Ground-space overlaps and the gap of a 4-state chain with a matrix-product ground state

On an infinite chain with the states |0⟩, |1⟩, |2⟩, |3⟩, Ω has amplitudes ⋯A(s₁)A(s₂)⋯, where
A(0) = [[2,1], [0,1]]
A(1) = [[1,2], [−2,1]]
A(2) = [[1,−2], [0,−2]]
A(3) = [[0,3], [1,1]]
In H = Σhᵢ, each h projects 2 adjacent sites on the kernel of their density matrix in Ω. Bound the bulk gap Δ.

All bounds are rounded outwards (lower ones down, upper ones up). Percentages come from the printed bounds.

The entries of A(s₁)A(s₂) give the 2-site states that occur in Ω:
(1,1): 4|00⟩ + 2|02⟩ + |03⟩ + 2|10⟩ − 3|11⟩ + |12⟩ + 2|13⟩ + 2|20⟩ + 5|21⟩ + |22⟩ − 2|23⟩ − 6|31⟩ + 3|33⟩
(1,2): 3|00⟩ + 5|01⟩ − 6|02⟩ + 7|03⟩ + 3|10⟩ + 4|11⟩ − 6|12⟩ + 5|13⟩ − |20⟩ + 2|22⟩ + |23⟩ + 3|30⟩ + 3|31⟩ − 6|32⟩ + 3|33⟩
(2,1): −2|01⟩ + |03⟩ − 4|10⟩ − 4|11⟩ − 2|12⟩ + |13⟩ + 4|21⟩ − 2|23⟩ + 2|30⟩ − |31⟩ + |32⟩ + |33⟩
(2,2): |00⟩ + |01⟩ − 2|02⟩ + |03⟩ − |10⟩ − 3|11⟩ + 2|12⟩ − 5|13⟩ − 2|20⟩ − 2|21⟩ + 4|22⟩ − 2|23⟩ + 2|30⟩ + 3|31⟩ − 4|32⟩ + 4|33⟩
They span 4 of 16 dimensions. Products of length 1 span all 2×2 matrices and 2 sites have exactly 4 zero-energy states. So on any longer stretch those differ only by their end indices, and Ω is the infinite chain's only one.

Lower bounds. Let εₘ be the least nonzero level of m consecutive terms with open ends. Terms more than 1 apart commute, so their products are ≥ 0, and ‖h‖ ≤ 1. Squaring the block and adding its translates, as Knabe did, then gives Δ ≥ (mεₘ − 1)/(m − 1). Gosset and Mozgunov's weights j(m + 1 − j) on the terms give (25/21)(ε₄ − 1/5) at m = 4. A semidefinite program also finds a γ for which H² − γH splits into positive m-term pieces and positive distant products, so Δ ≥ γ.
m | largest matrix | εₘ ≥ | Knabe | Gosset–Mozgunov | unknowns in the program | γ | seconds
2 | 64 | 0.2833 | none | none | 78 | 0.200 | 0.03
3 | 256 | 0.2586 | none | none | 1830 | 0.2292 | 3
4 | 1024 | 0.2613 | 0.0150 | 0.0729 | – | not run | 1

The transfer map E(X) = ΣA(s)XA(s)ᵀ is [[6,2,2,18], [−2,1,−1,10], [−2,−1,1,10], [5,−1,−1,7]] on X₁₁,X₁₂,X₂₁,X₂₂. From (x − 2)(x − 16)(x² + 3x + 28) = 0 its top eigenvalue is λ = 16, with left eigenvector L = diag(1, 2) and right R = [[41,8], [8,21]]. The next in modulus is 5.29e^(±0.59πi), so the correlation length is 0.904.

Inner products of n-site ground states are entries of Eⁿ:
E²: [[118,−6,−6,274], [38,−12,−16,34], [38,−16,−12,34], [69,3,3,119]]
E³: [[2102,−38,−38,3922], [454,46,38,642], [454,38,46,642], [997,19,19,2135]]
E⁴: [[32374,282,282,64530], [5766,274,258,13506], [5766,258,274,13506], [16581,−141,−141,33271]]
They fix δ = ‖G_XY G_YZ − G_XYZ‖, where G projects on the zero-energy states of adjacent stretches X, Y, Z. Following Fannes, Nachtergaele and Werner, cover the chain by blocks XY of m terms, s = |X| = |Z| sites apart. Each is at least εₘ(1 − G), and those projectors add up to an operator with gap at least 1 − 2δ. Averaging over the s placements gives Δ ≥ (s/m)εₘ(1 − 2δ):
2+1+2 sites: δ ≤ 0.696, no bound
2+2+2 sites: δ ≤ 0.176, Δ ≥ (2/3)·0.2586·0.648 ≥ 0.111
3+2+3 sites: δ ≤ 0.17, Δ ≥ (3/4)·0.2613·0.66 ≥ 0.129
Nachtergaele's martingale method instead sorts an excitation by the leftmost site Z at which it leaves the ground space. If YZ has n sites and m terms, X is infinite and δ√n < 1, then Δ ≥ εₘ(1 − δ√n)²/m:
∞+2+1 sites: δ ≤ 0.172, δ√3 ≤ 0.298, Δ ≥ 0.2833·0.702²/2 ≥ 0.0698
∞+3+1 sites: δ ≤ 0.0576, δ√4 ≤ 0.116, Δ ≥ 0.2586·0.884²/3 ≥ 0.0673
∞+4+1 sites: δ ≤ 0.0237, δ√5 ≤ 0.053, Δ ≥ 0.2613·0.947²/4 ≥ 0.0585

One site has density matrix [[259,174,−68,169], [174,463,−63,12], [−68,−63,261,−218], [169,12,−218,345]]/1328. A single mode Σₓe^(ikx)(Oₓ − ⟨O⟩)Ω is orthogonal to Ω, so Δ is at most its energy f/S, where f and S are the Fourier sums over all x of ⟨O₀†HOₓ⟩ and of the connected Cₓ = ⟨O₀†Oₓ⟩. Cₓ and S come from unrounded values. The 9 best distinct bounds from the |s⟩⟨t|, with k the best multiple of π/2 or π/3 for each O:
O | ⟨O⟩ | C₀, C₁, C₂ | f | k | S | Δ ≤
|0⟩⟨1| | 87/664 | 0.331, 0.0288, 0.00237 | 0.509 + 0.00374 cos k | 0 | 0.396 | 1.30
|1⟩⟨0| | 87/664 | 0.178, 0.0288, 0.00237 | 0.2023 + 0.02911 cos k | 0 | 0.2426 | 0.954
|1⟩⟨1| | 0.349 | 0.227, 11/55112, −0.00978 | 0.280 − 0.00977 cos k | π/2 | 0.248 | 1.13
|1⟩⟨2| | −63/1328 | 0.194, −0.0336, −0.00239 | 0.2119 − 0.03019 cos k | 2π/3 | 0.2402 | 0.946
|1⟩⟨3| | 3/332 | 0.260, −0.0449, 0.00238 | 0.275 − 0.0288 cos k | π | 0.342 | 0.889
|2⟩⟨1| | −63/1328 | 0.346, −0.0336, −0.00239 | 0.502 − 0.0339 cos k | 2π/3 | 0.392 | 1.33
|3⟩⟨0| | 0.127 | 0.179, 0.0204, −0.00699 | 0.231 + 0.0278 cos k | π/3 | 0.209 | 1.18
|3⟩⟨1| | 3/332 | 0.349, −0.0449, 0.00238 | 0.463 − 0.0325 cos k | π | 0.431 | 1.15
|3⟩⟨2| | −109/664 | 0.170, −0.0157, −0.00528 | 0.2375 − 0.03157 cos k | π/2 | 0.1807 | 1.32
Optimizing a plane wave of one tensor that replaces the A's on 1, 2, 3, 4 sites (12, 48, 192, 768 parameters, 3 s) gives Δ ≤ 0.2346, 0.2328, 0.2326, 0.2326 at k = 5π/8.

So 0.2292 ≤ Δ ≤ 0.2326, a width of 1.5% of the upper bound. Overlapping blocks reach 55% of the upper bound, and the martingale method 30%.